The vertical singlet–triplet gap of benzamide, by partitioning

Benzamide, C₇H₇NO, has the SMILES NC(=O)c1ccccc1, whose order numbers its heavy atoms. It is held planar, with these (y, z) in Å: N1 (−0.93, −2.65), C2 (0.25, −1.95), O3 (1.33, −2.54), C4 (0.16, −0.45), C5 (−1.03, 0.28), C6 (−1.01, 1.68), C7 (0.21, 2.36), C8 (1.41, 1.64), C9 (1.38, 0.24), H on N1 (−0.87, −3.66), H on N1 (−1.84, −2.22). The other hydrogens lie on the outer bisectors, with C–H = 1.09 Å. Ĥ is the Coulomb Hamiltonian of 8 of its 10 valence π electrons (56 electrons in all are frozen) in 8 orbitals: π₂² π₃² π₄² π₅² of Hartree–Fock (RHF) in 6-31G, and the 4 virtual π combinations closest to the STO-3G space. Its rounded integrals define a finite-basis problem, not the continuum one. Energies are in mEh, with totals counted from E(RHF) = −398.332 Eh. The Fock levels are π₂ −506, π₃ −407 (59% on N1), π₄ −352, π₅ −345 (32% each on C6 and C9), π₆ 167 (21% on C7), π₇ 220, π₈ 308 (37% on C2) and π₉ 458 (21% on C4). Percentages are uncertified weights of orbitals on atoms and, below, of vectors in excitations i → a of the RHF determinant (only the largest are listed). The active orbitals are then relaxed to minimize the mean energy of the two states below (CASSCF), and keep their names.

Bound G = E(triplet) − E(singlet) between the lowest states of each spin in these orbitals (labels in Cs), from growing sets of perturbatively selected configurations. Bounds are rounded outwards. Widths are taken from the printed bounds; other table entries, intermediate steps and diagnostics use unrounded values.

As an exception, the bounds on G come from the printed bounds on the two energies. The Ritz bound U is rounded up.

Each set starts from the heaviest configuration in its spin's lowest state, as found by an untimed diagonalization. The kept configurations give a Ritz bound U, with residual r. Replacing Ĥ's block among the others by anything smaller gives a lower bound, as a small Schur complement. Two choices are a flat floor q, and a scaled diagonal U + κ(D − U), with D each configuration's mean energy. The best q and κ are found from that whole block, and proved by Cholesky factorizations. For small r, the scaled bound is usually about U − e₂/κ, where e₂ = Σr²/(D − U) is the second-order correction.

The singlet (1764 ¹A′ states) starts from RHF's occupations. Its largest second-order terms are 11.3 (π₄ π₅ → π₆ π₇), 9.64 (π₅² → π₇²) and 4.52 (π₄² → π₆²). With a residual norm of 243.42 and q = 100, the flat bound is 50.92 − √(49.08² + 243.42²) > −197.5.
kept | ms | U | ‖r‖ | q | flat bound | e₂ | κ | scaled bound | state that limits κ
1 | 3400 | 1.9 | 243 | 100 | −197.5 | 72.7 | 0.19 | −173.5 | 27% π₅ → π₆
6 | 6500 | −23.4 | 215 | 100 | −193.8 | 45.7 | 0.23 | −155.9 | 26% π₅ → π₆
28 | 4300 | −58.9 | 150 | 110 | −171.4 | 19.4 | 0.30 | −122.3 | 25% π₅ → π₆
110 | 8500 | −77.6 | 82.1 | 171 | −115.8 | 4.19 | 0.44 | −88.7 | 27% π₄ → π₇
312 | 1800 | −81.2 | 51.6 | 280 | −91.2 | 1.47 | 0.55 | −84.3 | 3.5% π₃ π₄ π₅ → π₇² π₈
794 | 3400 | −82.80 | 19.4 | 443 | −83.65 | 0.182 | 0.65 | −83.11 | 5.7% π₂² π₃ → π₇ π₈ π₉
With 312 kept, the scaled bound is 1.3 under the uncertified −83.008, and the flat one 8.2. Plain U − e₂ is no bound: with 1 kept it gives −70.8, above that −83.008.

The triplet (2352 ³A′ states) starts from π₄ → π₆. Left outside is a state that is 69% π₅ → π₇, too low for a useful κ. With a residual norm of 254.16 and q = 79, the flat bound is 145.22 − √(66.22² + 254.16²) ≈ −117.5.
kept | ms | U | ‖r‖ | q | flat bound | e₂ | κ | scaled bound | state that limits κ
1 | 4200 | 211.5 | 254 | 79 | −117.5 | – | – | – | 69% π₅ → π₇
8 | 12000 | 157.5 | 254 | 175 | −93.1 | 91.4 | 0.06 | −79.5 | 45% π₃ → π₆
33 | 9000 | 107.4 | 196 | 176 | −77.8 | 38.9 | 0.18 | −34.8 | 25% π₂ → π₇
133 | 8300 | 75.0 | 132 | 203 | −41.1 | 14.3 | 0.32 | 24.5 | 51% π₃ → π₆
399 | 5400 | 60.7 | 71.2 | 402 | 40.9 | 3.32 | 0.51 | 53.2 | 4.8% π₂ π₃ π₅ → π₆ π₇²
1066 | 7300 | 57.26 | 30.9 | 599 | 55.24 | 0.524 | 0.63 | 56.36 | 3.7% π₂² π₃ → π₇ π₈ π₉
With 399 kept, the scaled bound is 3.5 under the uncertified 56.664, and the flat one 16. Plain U − e₂ is no bound: with 8 kept it gives 66.1, above that 56.664. Ignoring the signs outside the kept 399, as Gershgorin's discs do, would cut κ from 0.51 to −1.05.

Row by row, with the better lower bound, G lies in [−119.4, 385.0], [−56.1, 313.4], [24.1, 229.7], [102.1, 163.7], [134.4, 145.0] and [139.16, 140.37]. The last is [3.786, 3.820] eV, with a width of 0.87% of the uncertified |G| = 139.7 mEh. In this space the singlet is lower, as row 3 is the first to show.